The 5gφ level of ON¹⁴⁺ at R = 2.5 bohr

An electron in ℝ³ has H = −½Δ − 8/r_A − 7/r_B in atomic units, with A and B fixed 2.5 apart. In ξ = (r_A+r_B)/2.5 and η = (r_B−r_A)/2.5, 5gφ has axial angular momentum m = 3, no node in ξ and one node in η. We enclose the 5gφ eigenvalue E.

Bounds are rounded outwards (lower ones down, upper ones up). Gaps and percentages come from the printed numbers, unless stated otherwise.

At R = 0 the level is the 5g state of charge 15, at −9/2. 4fφ and 5gφ never cross, so at large R they end at −2 (n = 4 on A) and −49/32 (n = 4 on B), 5gφ with parabolic numbers n₁ = 0, n₂ = 0.

With E = −(8/25)p², 2r_Ar_B(H−E) splits into
X = −∂(ξ²−1)∂ + 9/(ξ²−1) + p²(ξ²−1) − 37.5ξ on ξ > 1 and Y = −∂(1−η²)∂ + 9/(1−η²) + p²(1−η²) − 2.5η on |η| < 1.
Let α be X's lowest eigenvalue, and β Y's second. Both grow with p, and they cancel at the p of 5gφ. So any p and λ with α ≥ λ ≥ −β prove E ≥ −(8/25)p², and the reverse inequalities prove the reverse.

For a lower bound take p = 3.53 and λ = −28.5, and put ν = 37.5/2p = 1875/353 and x = 7.06(ξ−1). Expand in Laguerre functions, f = x^(3/2) e^(−x/2) Σ cₖLₖ⁽³⁾(x), whose squared norms go as the binomials C(k+3,3). X is the diagonal 14.12(k+2) − ν(ν−1) − 37.5, plus D†D with D = x d/dx + x/2 − 1522/353, minus 31.77/(x+14.12). D†D is a sum of squares that link neighbouring k. The last term is −9/4 plus more squares, since f²x/(x+14.12) is the minimum of (f−d)² + xd²/14.12 over a second series d with coefficients dₖ. Dropping the squares that reach k ≥ 2 can only lower X + 28.5. It leaves a diagonal tail ≥ 22.3 and this form, exact in the proof and rounded here:
−5.912c₀² + 32.83c₁² + (2.812c₀ + 4c₁)² + 2.25(c₀ − d₀)² + 9(c₁ − d₁)² + 0.6374(d₀ − d₁)².
Gaussian elimination, here and below on the exact form, gives the pivots 2.89 (d₀), 2.49 (c₀), 9.40 (d₁), 2.18 (c₁). Each negative one counts an eigenvalue under λ, and with no negative pivot, α ≥ −28.5.

On series Σ (2l+1)uₗPₗ⁽³⁾(η) of associated Legendre functions, Y − 28.5 has the form Σ C(l+3,6)[(2l+1)(l²+l−31)uₗ² + 2.5(l+4)(uₗ−uₗ₊₁)² + 12.4609(l+4)(l+5)(uₗ−uₗ₊₂)²/(2l+3)]. Dropping the squares that reach l ≥ 8 leaves a tail ≥ 41 and this symmetric 5×5 band matrix:
l | diagonal | to l+1 | to l+2 | pivot
3 | −37.97 | −17.5 | −77.53 | −38.0
4 | 35.44 | −140 | −570.9 | 43.5
5 | 2955 | −630 | −2415 | 2863
6 | 15313 | −2100 | – | 6425
7 | 83265 | – | – | 78997
With one negative pivot, β ≥ 28.5 and E ≥ −(8/25)(3.53)² ≥ −3.99.

For an upper bound keep every square, but set the coefficients with k ≥ 2 or l ≥ 8 to zero, which can only raise α and β. At p = 3.48, λ = −28.7 and ν = 625/116, X + 28.7 gives
−6.852c₀² + 28.27c₁² + (2.888c₀ + 4c₁)² + 4(1.888c₁)² + 2.25(c₀ − d₀)² + 9(c₁ − d₁)² + 0.6466(d₀ − d₁)² + 3.233d₁²,
which is about −5.2 at (d₀, c₀, d₁, c₁) = (7, 10, −1, −2), so α < −28.7. Y − 28.7 gives Σ C(l+3,6)[(2l+1)(l²+l−31.2)uₗ² + 2.5(l+4)(uₗ−uₗ₊₁)² + 12.1104(l+4)(l+5)(uₗ−uₗ₊₂)²/(2l+3)]:
l | diagonal | to l+1 | to l+2 | pivot
3 | −41.55 | −17.5 | −75.35 | −41.5
4 | 6.777 | −140 | −554.9 | 14.1
5 | 2823 | −630 | −2348 | 2132
6 | 22538 | −2100 | – | −10378
7 | 108090 | – | – | 110881
With 2 negative pivots, β < 28.7 and E < −3.87.

Keeping N Laguerre and L Legendre terms, and tuning p, gives these bounds on E. The spreads are the distances between the two bounds on α, and on β, at the true p.
N | L | α spread | β spread | lower | upper | gap/(−E) | time
0 | 0 | – | – | −6.38 | none | – | 6 ms
2 | 3 | 0.5 | 6 | −4.58 | −3.86 | 18% | 6 ms
2 | 5 | 0.5 | 0.1 | −3.955 | −3.890 | 1.7% | 7 ms
3 | 7 | 0.003 | 0.0002 | −3.90343 | −3.90306 | 0.0095% | 8 ms
4 | 7 | 3×10⁻⁷ | 0.0002 | −3.903188 | −3.903165 | 0.00059% | 7 ms
4 | 9 | 3×10⁻⁷ | 2×10⁻⁷ | −3.903165442 | −3.903165388 | 1.4×10⁻⁶% | 9 ms
The first row, with no squares, solves 8p + 18.75/p − 351.5625/p² = 22.25. With long cuts but one whole group of squares omitted, the bound is −5.28 without p²(1−η²) (35% too low), −4.44 without D†D (14% too low), −4.17 without 2.5(1−η) (6.8% too low) and −3.967 without the differences of the dₖ (1.6% too low).

Uncertified, the eigenfunctions of X and Y for 5gφ have ⟨ξ⟩ = 1.823, ⟨ξ²⟩ = 3.470, ⟨η⟩ = −0.025 and ⟨η²⟩ = 0.303. So ⟨1/r_A⟩ = (4/5)(1.823 − 0.025)/(3.470 − 0.303) = 0.454, ⟨1/r_B⟩ = (4/5)(1.823 + 0.025)/(3.470 − 0.303) = 0.467. Their unrounded values give ⟨−½Δ⟩ = 3.00 and, by the virial theorem, dE/dR = 0.36.

Going through the components of 5g, cuts that reach a gap of 0.01% before rounding give:
level | ξ, η nodes | p | N | L | E
5gσ | 0, 4 | 4.7 | 3 | 11 | [−7.0080, −7.0077]
5gπ | 0, 3 | 4.1 | 4 | 9 | [−5.4759, −5.4754]
5gδ | 0, 2 | 3.8 | 4 | 7 | [−4.5336, −4.5332]
5gφ | 0, 1 | 3.5 | 4 | 6 | [−3.9033, −3.9031]
5gγ | 0, 0 | 3.3 | 3 | 5 | [−3.4256, −3.4253]
This proves 5gσ < 5gπ < 5gδ < 5gφ < 5gγ.